The anatomy of a DQG certificate for triplet fluoronitrene (NF), (12e, 8o)

The bond length is set to 1.29 Å. H is the Coulomb Hamiltonian of 12 electrons in the 8 natural orbitals of a ³A₂ CASSCF/cc-pVDZ solution, with 2 inner orbitals (2 a₁) kept full. This finite model is defined by its integrals in double precision, and its lower bounds say nothing about the continuum.

Orbitals (C2v labels; main atomic weights):
1 (a₁): F 2sσ
2 (a₁): σ on N; N 2s 85%
3 (b₁), 4 (b₂): F 2pπ
5 (a₁): σ; F 2p 64%, N 2p 34%
6 (b₁), 7 (b₂): N 2pπ
8 (a₁): σ*; N 2p 54%, F 2p 27%

The determinant Φ with occupations |22222110⟩ and unpaired spins up lies at −153.7760 hartree. E is H's lowest triplet eigenvalue, in millihartree (mEh) from there, and −E will be called the correlation energy. Which spin and symmetry blocks of the D, Q and G conditions carry the lower bound, and which squares hold its slack?

Energy bounds are rounded outwards (lower ones down, upper ones up). The gaps and percentages that follow come from the printed numbers, except the channels' shares in Φ and Ψ, which are rounded to add up to 100%.

⟨H⟩ is linear in the one- and two-electron density matrices (the moments), so its minimum under conditions that every state obeys is a lower bound, here certified in interval arithmetic. The minimizing moments are called the optimum. With annihilators a, occupations n = a†a and their total N, ⟨B†B⟩ ≥ 0 for any linear combination B of monomials aa (D), a†a† (Q) or a†a (G). For aaa (T1) or a†aa (T2), the three-electron terms cancel in ⟨B†B + BB†⟩ ≥ 0. T2′ is ⟨B†B + CC†⟩ ≥ 0, where C is of type a†aa and B adds single annihilators to it. The moments are averaged over the triplet (Φ's and Ψ's below, too), and obey the sum rules ⟨S²⟩ = 2 and ⟨X(N − 12)⟩ = 0 for X = 1 or a†a. So the 12 electrons form 20 singlet and 46 triplet pairs, and the 4 holes 2 and 4. The singlet operators are P(p,q) = (a_p↑a_q↓ + a_q↑a_p↓)/√2, P(p,p) = a_p↑a_p↓ and C(p,q) = (a†_p↑a_q↑ + a†_p↓a_q↓)/√2, and the triplets are represented by R(p,q) = a_p↑a_q↑ and M(p,q) = a†_p↑a_q↓. Each condition thus splits into a singlet and a triplet channel, which are matrices with a row for each operator.

Full CI (96 ³A₂ functions) gives a state Ψ with the leading weights |22222110⟩ 0.968, |22220112⟩ 0.011, |22121211⟩ 0.0064, |22211121⟩ 0.0064, |21222111⟩ 0.0026, |22112220⟩ 0.0013 and occupations 2.000, 1.995, 1.991, 1.991, 1.962, 1.009, 1.009, 0.044. Ψ proves E ≤ −58.445 and is numerically exact, so a lower bound's gap to that is its own slack. DQG gives E ≥ −63.10 in 0.3 s, a gap of 4.655 mEh, or 8.0% of the correlation energy.

The multipliers found write H − L = Σ w B†B, with L the bound and w ≥ 0 in mEh, up to the sum rules and the spin average. So in Φ the squares add up to −L = 63.1 mEh. These are the largest, with the leading terms of each normalized B (all such details are uncertified).
block | terms of B that annihilate Φ | its other terms | w | ⟨B†B⟩ in Φ | product
G singlet A₁ | 0.73 C(5,8) + 0.30 C(3,6) − 0.30 C(4,7) + … | 0.21 C(6,6) + 0.21 C(7,7) + 0.15 C(2,2) + 0.12 C(8,5) − 0.11 C(5,5) + … | 1702 | 0.022 | 37.4
G triplet A₁ | 0.90 M(2,8) + 0.36 M(5,8) + … | −0.04 M(6,6) − 0.04 M(7,7) − 0.04 M(8,2) − 0.04 M(8,5) − 0.02 M(6,3) + … | 1205 | 0.0046 | 5.54
Q singlet A₁ | 0.68 P†(1,8) − 0.47 P†(1,1) − 0.26 P†(5,5) + … | −0.06 P†(8,8) | 1006 | 0.0035 | 3.52
G triplet A₁ | 0.57 M(1,5) − 0.43 M(5,8) − 0.33 M(1,2) + … | 0.05 M(8,5) − 0.01 M(8,2) + … | 670 | 0.0027 | 1.81
That is 76% of the sum.

In Ψ they add up to the gap, and the bound would be exact if every B annihilated Ψ. These are the largest there.
block | terms of B that annihilate Φ | its other terms | w | ⟨B†B⟩ in Ψ | product
G singlet A₁ | 0.73 C(5,8) + 0.30 C(3,6) − 0.30 C(4,7) + … | 0.21 C(6,6) + 0.21 C(7,7) + 0.15 C(2,2) + 0.12 C(8,5) − 0.11 C(5,5) + … | 1702 | 0.00046 | 0.783
G triplet A₁ | 0.90 M(2,8) + 0.36 M(5,8) + … | −0.04 M(6,6) − 0.04 M(7,7) − 0.04 M(8,2) − 0.04 M(8,5) − 0.02 M(6,3) + … | 1205 | 0.00039 | 0.470
Q triplet A₁ | 0.75 R†(1,8) − 0.60 R†(5,8) − 0.14 R†(3,6) + … | none above 0.01 | 1139 | 0.00025 | 0.285
G singlet B₁ | 0.71 C(3,5) + 0.61 C(6,8) + 0.26 C(1,3) + … | 0.04 C(6,5) + 0.04 C(6,2) + … | 404 | 0.00059 | 0.238
That is 38% of the sum.

Each channel's share of those two sums, over all its squares before rounding, and the bound without it:
channel | rows | in Φ | in Ψ | E ≥ without it | factor on the gap
D singlet | 36 | 2% | 4% | −64.61 | ×1.32
D triplet | 28 | < 1% | < 1% | −63.10 | ×1.00
Q singlet | 36 | 17% | 27% | −125.6 | ×14.4
Q triplet | 28 | 3% | 16% | −69.08 | ×2.28
G singlet | 64 | 62% | 31% | −205.0 | ×31.5
G triplet | 64 | 16% | 22% | −65.97 | ×1.62

Without the G singlet, the optimum violates G, for example on orbitals 6 [N 2pπ] and 8 [σ*]. For B = a†₆↑a₈↑, B†B = (1−n₆↑)n₈↑ = n₈↑ − n₆↑n₈↑ has the mean 0.009 in Ψ, but −0.048 in that optimum.

Without the Q singlet, the optimum violates Q, for example on orbitals 2 [σ on N] and 6 [N 2pπ]. Take B₁ = a†₂↑a†₂↓ and B₂ = a†₆↑a†₆↓.
rounded mean of | Ψ | optimum
B₁†B₁ = (1−n₂↑)(1−n₂↓) = 1 − n₂↑ − n₂↓ + n₂↑n₂↓ | 0.001 | 0.015
B₂†B₂ = (1−n₆↑)(1−n₆↓) = 1 − n₆↑ − n₆↓ + n₆↑n₆↓ | 0.000 | −0.007
B₁†B₂ = a₂↓a₂↑a†₆↑a†₆↓ = a†₆↑a†₆↓a₂↓a₂↑ | 0.000 | −0.101
The last column's −0.007 for B₂ is already impossible, and the cross term makes it worse. For B = B₁ + B₂, ⟨B†B⟩ = 0.015 − 0.007 − 2×0.101 = −0.194, against 0.001 in Ψ.

Without the Q triplet, the optimum violates Q, for example on orbitals 5 [σ] and 8 [σ*]. For B = a†₅↑a†₈↑, B†B = (1−n₅↑)(1−n₈↑) = 1 − n₅↑ − n₈↑ + n₅↑n₈↑ has the rounded mean 0.000 in Ψ, but −0.004 in that optimum.

Without the G triplet, the optimum violates G, for example on orbitals 2 [σ on N] and 8 [σ*]. Take B₁ = a†₈↑a₂↓ and B₂ = a†₂↑a₈↓.
rounded mean of | Ψ | optimum
B₁†B₁ = n₂↓(1−n₈↑) = n₂↓ − n₂↓n₈↑ | 0.9774 | 0.9741
B₂†B₂ = (1−n₂↑)n₈↓ = n₈↓ − n₂↑n₈↓ | 0.0018 | 0.0022
B₁†B₂ = a†₂↓a₈↑a†₂↑a₈↓ = −a†₂↑a†₂↓a₈↓a₈↑ | 0.0289 | 0.0532
In the last column the cross term's size exceeds the Cauchy–Schwarz limit √(0.9741×0.0022) = 0.0463. For B = B₁ − 14B₂, ⟨B†B⟩ = 0.9741 + 196×0.0022 − 28×0.0532 = −0.0843, against 0.5210 in Ψ.

Without the D singlet, the optimum violates D, for example on orbitals 6 [N 2pπ] and 8 [σ*]. Take B₁ = a₈↓a₈↑ and B₂ = a₆↓a₆↑.
rounded mean of | Ψ | optimum
B₁†B₁ = n₈↑n₈↓ | 0.014 | 0.018
B₂†B₂ = n₆↑n₆↓ | 0.009 | 0.012
B₁†B₂ = a†₈↑a†₈↓a₆↓a₆↑ | 0.000 | −0.033
In the last column the cross term's size exceeds the Cauchy–Schwarz limit √(0.018×0.012) = 0.015. For B = B₁ + B₂, ⟨B†B⟩ = 0.018 + 0.012 − 2×0.033 = −0.036, against 0.023 in Ψ.

Dropping a single symmetry block of G gives these lower bounds, and factors on the gap.
symmetry | rows | singlet | triplet
A₁ | 24 | −189.5 (×28.2) | −65.88 (×1.60)
A₂ | 8 | −63.18 (×1.02) | −63.10 (×1.00)
B₁ | 16 | −65.01 (×1.41) | −63.27 (×1.04)
B₂ | 16 | −65.01 (×1.41) | −63.27 (×1.04)

Adding three-index channels to DQG, one at a time:
added | rows | E ≥ | gap closed | seconds
T1 doublet | 168 | −62.05 | 23% | 0.6
T1 quartet | 56 | −63.10 | 0% | 0.4
T2′ doublet | 520 | −58.732 | 94% | 2.8
T2′ quartet | 224 | −61.77 | 29% | 0.7
all four | 968 | −58.732 | 94% | 3.5